Onsager's bound for 34 ions in a round harmonic trap

34 classical point ions move in three dimensions: 30 of kind A (charge q = 3, stiffness s = 1) and 4 of kind B (charge q = 1, stiffness s = 8). A pair at distance r has the energy qq′/r, and the trap gives each particle qsρ²/2, where ρ is its distance from the centre. Enclose the lowest energy E₀.

Bounds are rounded outwards (lower ones down, upper ones up). Percentage gaps come from the printed bounds.

Onsager's idea is to smear each charge over a ball of radius a. By Newton's theorem that can only lower the repulsions, and it adds the self-energy 3q²/(5a). The result is a charged fluid, whose energy is convex in its density, so it can't lie below the fluid's equilibrium.

The fluid. A layer that encloses the charge y balances at ρ³ = y/s, and adds (3/2)(sy²)^(1/3) per unit charge, whose integral is 0.9(sy⁵)^(1/3). Stiffer kinds lie inside, with empty gaps between them.
kind | y | ρ | energy
B | 0 to 4 | 0 to 0.794 | 18.14
A | 4 to 94 | 1.587 to 4.547 | 1739.93
The total is 1758.07.

Smearing also raises a particle's trap energy by (3/10)qsa². The two costs are least at a³ = q/s, when the ball has the fluid's density, and then total 0.9q²/a. The table uses the unrounded a.
kind | a | cost each | cost in all
A | 1.4422 | 5.61623 | 168.49
B | 0.5 | 1.8 | 7.20
Subtracting 175.69 gives E₀ ≥ 1582.38.

The best of 300 numerical descents gives 1582.38 ≤ E₀ ≤ 1588.27. Its particles lie at these ρ:
kind | fluid | crystal | 2a | median distance to the nearest particle of any kind
A | 1.59–4.55 | 3 at 1.99–2.02, 27 at 3.40–3.73 | 2.88 | 2.26
B | 0.00–0.79 | 4 at 0.49–0.50 | 1.00 | 0.77

Overlapping balls account for 13.2% of the gap (uncertified, from unrounded values): 84 AA pairs within 2.88, the closest at 2.12 (12.7%); 7 AB pairs within 1.94, the closest at 1.80 (under 0.1%) and 6 BB pairs within 1.00, the closest at 0.77 (0.5%). The rest is the smeared crystal's energy above the fluid's. Relative to the correlation energy, 169.8, by which the crystal undercuts the 1758.07 of the fluid, the gap is 3.5%. Other shapes, each at its best size, do no better:
smearing | lower bound | gap
hollow spheres | 1573.6 | 8.6%
Gaussian clouds | 1576.4 | 7.0%
balls of one radius, 1.31 | 1569.7 | 11%

By the virial theorem the trap holds a third of E₀, so in any ground state its energy is between 527.46 and 529.43.